A one-dimensional mixture of four Bose gases and one Fermi gas with contact repulsion

Spinless particles fill an infinite line, with ħ = 1, total density 1 and pair potentials λc δ(x − x′). We bound the ground-state energy per particle, E, at λ = 0.05, 0.1, 0.5 and 2.

Species | Density | Mass | c with A | c with B | c with C | c with D | c with E
A (boson) | 0.1 | 1 | 4 | 3 | 3 | 4 | 4
B (boson) | 0.1 | 2 | 3 | 4 | 2 | 0 | 3
C (boson) | 0.4 | 2 | 3 | 2 | 6 | 4 | 1
D (boson) | 0.3 | 1 | 4 | 0 | 4 | 8 | 3
E (fermion) | 0.1 | 2 | 4 | 3 | 1 | 3 | –

Bounds on E and e(γ) are rounded outwards (lower ones down, upper ones up). Gaps come from the printed numbers.

A Lieb–Liniger gas of density n, inverse mass μ and coupling g has the energy density μn³e(γ)/2, with γ = g/(μn). Here e rises from γ at weak coupling to π²/3, and is enclosed from its integral equation, at the unrounded γ. The lowest state of any symmetry is bosonic, so this is a lower bound for any set of species that share μ and g. Split H into such pieces, where the μ's of those that hold a species add to at most its 1/mass, and the g's of those that hold a pair to at most its λc. The pieces' energies add to a lower bound. Like fermions never meet, so their coupling counts as ∞.

λ | Piece | n | μ | g | γ | e(γ) ≥ | Energy
0.05 | ACDE | 0.9 | 0.1 | 0.05 | 0.556 | 0.39957 | 0.014564
0.05 | ACD | 0.8 | 0.2 | 0.1 | 0.625 | 0.44027 | 0.022542
0.05 | ADE | 0.5 | 0.16 | 0.05 | 0.625 | 0.44027 | 0.004403
0.05 | BC | 0.5 | 0.12 | 0.1 | 1.67 | 0.92835 | 0.006963
0.05 | BE | 0.2 | 0.12 | 0.097 | 4.04 | 1.5929 | 0.000765
0.05 | CD | 0.7 | 0.08 | 0.05 | 0.893 | 0.58554 | 0.008034
0.05 | DE | 0.4 | 0.12 | 0.05 | 1.04 | 0.65937 | 0.002532
0.05 | B | 0.1 | 0.26 | 0.003 | 0.115 | 0.099611 | 0.000013
0.05 | D | 0.3 | 0.34 | 0.1 | 0.980 | 0.62951 | 0.002889
So E ≥ 0.0627. Unused coupling: AB 0.15, AE 0.1, BE 0.053.
0.1 | ACDE | 0.9 | 0.11 | 0.1 | 1.01 | 0.6440 | 0.02582
0.1 | ACD | 0.8 | 0.2 | 0.2 | 1.25 | 0.7557 | 0.03869
0.1 | ADE | 0.5 | 0.17 | 0.1 | 1.18 | 0.7226 | 0.00768
0.1 | BC | 0.5 | 0.11 | 0.2 | 3.64 | 1.506 | 0.01035
0.1 | BE | 0.2 | 0.088 | 0.15 | 8.52 | 2.194 | 0.00077
0.1 | CD | 0.7 | 0.08 | 0.1 | 1.79 | 0.9733 | 0.01335
0.1 | DE | 0.4 | 0.132 | 0.1 | 1.89 | 1.012 | 0.00427
0.1 | B | 0.1 | 0.302 | 0.05 | 1.66 | 0.9240 | 0.00014
0.1 | D | 0.3 | 0.308 | 0.2 | 2.16 | 1.106 | 0.00460
So E ≥ 0.1056. Unused coupling: AB 0.3, AE 0.2, BE 0.15.
0.5 | ACDE | 0.9 | 0.15 | 0.5 | 3.70 | 1.521 | 0.0832
0.5 | ACD | 0.8 | 0.26 | 1 | 4.81 | 1.736 | 0.1155
0.5 | ADE | 0.5 | 0.23 | 0.5 | 4.35 | 1.653 | 0.0238
0.5 | CD | 0.7 | 0.0894 | 0.5 | 7.99 | 2.145 | 0.0329
0.5 | DE | 0.4 | 0.119 | 0.5 | 10.5 | 2.345 | 0.0089
0.5 | B | 0.1 | 0.5 | 2 | 40.0 | 2.984 | 0.0007
0.5 | C | 0.4 | 0.0006 | 1 | 4170 | 3.286 | 0.0001
0.5 | D | 0.3 | 0.1516 | 1 | 22.0 | 2.768 | 0.0057
0.5 | E | 0.1 | 0.001 | ∞ | ∞ | 3.289 | 2×10⁻⁶
So E ≥ 0.270. Unused coupling: AB 1.5, AE 1, BC 1, BE 1.5.
2 | ACDE | 0.9 | 0.21 | 2 | 10.6 | 2.3502 | 0.17990
2 | ACD | 0.8 | 0.277 | 4 | 18.1 | 2.6730 | 0.18955
2 | ADE | 0.5 | 0.289 | 1.5 | 10.4 | 2.3369 | 0.04221
2 | AD | 0.4 | 0.15 | 0.484 | 8.07 | 2.1526 | 0.01033
2 | CD | 0.7 | 0.0116 | 2 | 246 | 3.2370 | 0.00644
2 | A | 0.1 | 0.074 | 0.016 | 2.16 | 1.1052 | 0.00004
2 | B | 0.1 | 0.5 | 8 | 160 | 3.2091 | 0.00080
2 | C | 0.4 | 0.0014 | 4 | 7140 | 3.2880 | 0.00015
2 | D | 0.3 | 0.0624 | 6.016 | 321 | 3.2493 | 0.00274
2 | E | 0.1 | 0.001 | ∞ | ∞ | 3.2898 | 2×10⁻⁶
So E ≥ 0.432. Unused coupling: AB 6, AD 0.016, AE 4.5, BC 4, BE 6, DE 2.5.

From above, a group of species shares one Lieb–Liniger wavefunction, with μ averaged over its particles and g over its pairs. Groups that overlap are independent, and add the mean field λc n n′ for each two of their species. Separate domains divide the line; n is then the density inside one, and its energy is weighted by its share.

λ | Group | Domain (share) | n | μ | g | γ | e(γ) ≤ | Energy
0.05 | ACD | 1 (1) | 0.8 | 0.75 | 0.246875 | 0.411 | 0.3104 | 0.05960
0.05 | B | 1 (1) | 0.1 | 0.5 | 0.2 | 4.00 | 1.585 | 0.00040
0.05 | E | 1 (1) | 0.1 | 0.5 | ∞ | ∞ | 3.290 | 0.00082
Mean field adds 0.01550, so E ≤ 0.0764.
0.1 | ACD | 1 (1) | 0.8 | 0.75 | 0.49375 | 0.823 | 0.5494 | 0.10548
0.1 | B | 1 (1) | 0.1 | 0.5 | 0.4 | 8.00 | 2.147 | 0.00054
0.1 | E | 1 (1) | 0.1 | 0.5 | ∞ | ∞ | 3.290 | 0.00082
Mean field adds 0.03100, so E ≤ 0.1379.
0.5 | A | 1 (0.11) | 10/11 | 1 | 2 | 2.20 | 1.118 | 0.0462
0.5 | B | 2 (0.41) | 10/41 | 0.5 | 2 | 16.4 | 2.623 | 0.0039
0.5 | D | 2 (0.41) | 30/41 | 1 | 4 | 5.47 | 1.843 | 0.1480
0.5 | C | 3 (0.48) | 5/6 | 0.5 | 3 | 7.20 | 2.065 | 0.1434
0.5 | E | 3 (0.48) | 5/24 | 0.5 | ∞ | ∞ | 3.290 | 0.0036
Mean field adds 0.0417, so E ≤ 0.387.
2 | A | 1 (0.12) | 5/6 | 1 | 8 | 9.60 | 2.282 | 0.0792
2 | B | 2 (0.4) | 0.25 | 0.5 | 8 | 64.0 | 3.094 | 0.0048
2 | D | 2 (0.4) | 0.75 | 1 | 16 | 21.3 | 2.755 | 0.2325
2 | C | 3 (0.48) | 5/6 | 0.5 | 12 | 28.8 | 2.879 | 0.1999
2 | E | 3 (0.48) | 5/24 | 0.5 | ∞ | ∞ | 3.290 | 0.0036
Mean field adds 0.1667, so E ≤ 0.687.

Method | λ = 0.05 | λ = 0.1 | λ = 0.5 | λ = 2
E ≥, pieces of one species (0.05 s per λ) | 0.0262 | 0.0408 | 0.077 | 0.093
E ≥, pieces of up to two species (0.2 s) | 0.0528 | 0.0876 | 0.206 | 0.295
E ≥, pieces of up to three species (0.3 s) | 0.0622 | 0.1047 | 0.265 | 0.409
E ≥, pieces of up to four species (0.4 s) | 0.0627 | 0.1056 | 0.270 | 0.432
E ≥, pieces of up to five species (0.3 s) | 0.0627 | 0.1056 | 0.270 | 0.432
E ≤, all independent | 0.0778 | 0.1439 | 0.593 | 2.154
E ≤, one group | 1.1515 | 1.1515 | 1.152 | 1.152
E ≤, all apart | 0.1374 | 0.2266 | 0.587 | 0.905
E ≤, best grouping | 0.0764 | 0.1379 | 0.387 | 0.687
best gap/upper bound | 18% | 23% | 30% | 37%